Moment hierarchy for the mixed-field Ising antiferromagnet on a five-coordinated tetragonal net, J = (0.2, 1, 1), g = 2.5, h = 0.8

Spins 1/2 with Pauli matrices X, Y, Z sit on an infinite five-coordinated tetragonal net. Its 3D cell has four sites (A1 to A4), and A2(1,1,1) is A2 shifted by (1,1,1) cells. Each cell's ten bonds form three symmetry classes:
class 1, J₁ = 0.2: A1–A2, A1–A3, A2–A4, A3–A4 (making squares)
class 2, J₂ = 1: A1–A2(1,1,1), A1–A3(0,0,1), A2–A4(−1,0,0), A3–A4(0,1,0) (making squares)
class 3, J₃ = 1: A1–A4, A2–A3 (making dimers)
H = Σ J ZᵢZⱼ − h Σ Xᵢ − g Σ Zᵢ counts each bond once, with g = 2.5 and h = 0.8. Bound the ground-state energy per site, e.

Bounds and proved ranges are rounded outwards (lower ends down, upper ends up). Gaps and percentages come from the printed numbers.

Let z₁, z₂, z₃ be the means of ⟨ZZ⟩ over each class, x that of ⟨X⟩ over the sites and m that of ⟨Z⟩ over the sites. Then e = 0.2 z₁ + z₂ + 0.5 z₃ − 0.8 x − 2.5 m. A site's X term anticommutes with its half of its bonds plus its Z term, of norm 4.2. Their squares add, so e ≥ −√(0.8² + 4.2²) ≥ −4.2756.

Any state bounds e from above. These repeat a unit along the given cell vectors, perhaps with commuting or disjoint gates on top, so that interval arithmetic can evaluate them on the infinite lattice.
optimized unit | repeated by | e ≤
eight unentangled spins | (1,1,1) (1,0,−1) (0,1,0) | −1.7504
eight spins with 20 commuting gates exp(−iθSᶻSᶻ), one a bond, in local axes | (1,1,1) (1,0,−1) (0,1,0) | −1.7575
one 16-site cluster | (1,2,2) (1,2,0) (1,0,0) | −1.7565
one 16-site cluster joined by four 4-site gates | (1,2,1) (1,1,−1) (1,0,1) | −1.7589

The matrix ⟨P†Q⟩ over any list of operators is positive semidefinite in every state. A ground state averaged over symmetries keeps its energy, so entries can be equated under translations and 8 point operations, and many vanish or coincide by spin symmetries and time reversal. Optimizing over the remaining entries, or moments, is a semidefinite program, whose dual certificate is verified in interval arithmetic. The list is centred on A1, with 1 included, and reach is the sum of an operator's sites' distances from the centre, in bonds. For example, with A1, A2, A3(0,0,1), A4 as sites 0 to 3, the matrix's real part includes
P \ Q | Z₀ | Z₁ | Z₂ | Z₃ | iY₀
Z₀ | 1 | z₁ | z₂ | z₃ | x
Z₁ | z₁ | 1 | ⟨Z₁Z₂⟩ | z₁ | 0
Z₂ | z₂ | ⟨Z₁Z₂⟩ | 1 | ⟨Z₂Z₃⟩ | 0
Z₃ | z₃ | z₁ | ⟨Z₂Z₃⟩ | 1 | 0
iY₀ | x | 0 | 0 | 0 | 1

rung | operators added (how many) | moments | e ≥ | relative gap to −1.7589 | uncertified z₁, z₂, z₃, x, m | seconds
1 | X, Y, Z to reach 1 (18); H's own bond strings to reach 1 (5) | 47 | −1.8343 | 4.3% | 0.02, −0.46, −0.46, 0.63, 0.26 | <0.1
2 | X, Y, Z to reach 2 (57); H's own bond strings to reach 4 (28) | 472 | −1.8152 | 3.2% | 0.01, −0.46, −0.46, 0.60, 0.26 | 0.2
3 | other Pauli strings on bonds to reach 2 (64) | 1275 | −1.7801 | 1.2% | 0.04, −0.45, −0.45, 0.59, 0.26 | 1
4 | X, Y, Z to reach 3 (165); H's own bond strings to reach 6 (98) | 3527 | −1.7753 | 0.93% | 0.04, −0.45, −0.45, 0.58, 0.25 | 20

Starting from rung 3's −1.7801, each group of operators is either dropped or extended by one shell, and the extensions' gains were used to choose rung 4:
operators | e ≥ if dropped | next reach (how many) | moments | e ≥ if extended
X, Y, Z | −1.8016 | 3 (165) | 2496 | −1.7756
H's own bond strings | −1.7819 | 5 (67) | 1925 | −1.7785
other Pauli strings on bonds | −1.8152 | not run | – | –
Dropping other Pauli strings on bonds costs most, 0.0351 or 166% of that rung's gap. Of the extensions that were run, that of X, Y, Z gains most, 0.0045 or 21% of that rung's gap.

Rung 4 raises the −4.2756 found by hand to −1.7753, with a separate certificate that isn't printed. So −1.7753 ≤ e ≤ −1.7589, which is 0.0085 to 0.0249 below the unentangled state's −1.7504. Diagonalizing 16 sites with periods (1,2,1) (1,0,1) (1,0,−1) gives an uncertified −1.7689. Minimizing and maximizing a mean under rung 3 and e ≤ −1.7589 bounds it too.
symmetry-averaged mean | rung 4, uncertified | best trial state | proved range
z₁ | 0.041 | 0.052 | −0.027 to 0.149
z₂ | −0.455 | −0.494 | −0.690 to −0.177
z₃ | −0.452 | −0.493 | not run
x | 0.582 | 0.550 | not run
m | 0.255 | 0.235 | 0.139 to 0.391
ZZ on A1–A4(0,1,1) (2 steps) | 0.575 | not run | 0.345 to 0.761
ZZ on A1–A4(−1,0,0) (2 steps) | 0.066 | not run | −0.049 to 0.231
ZZ on A1–A2(1,1,0) (3 steps) | 0.057 | not run | −0.094 to 0.242
ZZ on A1–A2(1,0,1) (3 steps) | 0.065 | not run | not run
ZZ on A1–A4(1,1,0) (4 steps) | 0.544 | not run | not run

At other values of g, rung 3 and a state with commuting gates, its repeating unit and angles chosen afresh for each row, give these bounds, beside some of the rung's uncertified means:
g | e ≥ | e ≤ | relative gap | m | ZZ on A1–A4(0,1,1)
1 | −1.6246 | −1.6199 | 0.29% | 0.03 | 0.89
1.5 | −1.6466 | −1.6394 | 0.44% | 0.06 | 0.85
2 | −1.6899 | −1.6777 | 0.73% | 0.12 | 0.75
3 | −1.9625 | −1.9288 | 1.7% | 0.48 | 0.44
3.5 | −2.2520 | −2.2409 | 0.50% | 0.67 | 0.49
4.5 | −3.0324 | −3.0318 | 0.020% | 0.87 | 0.75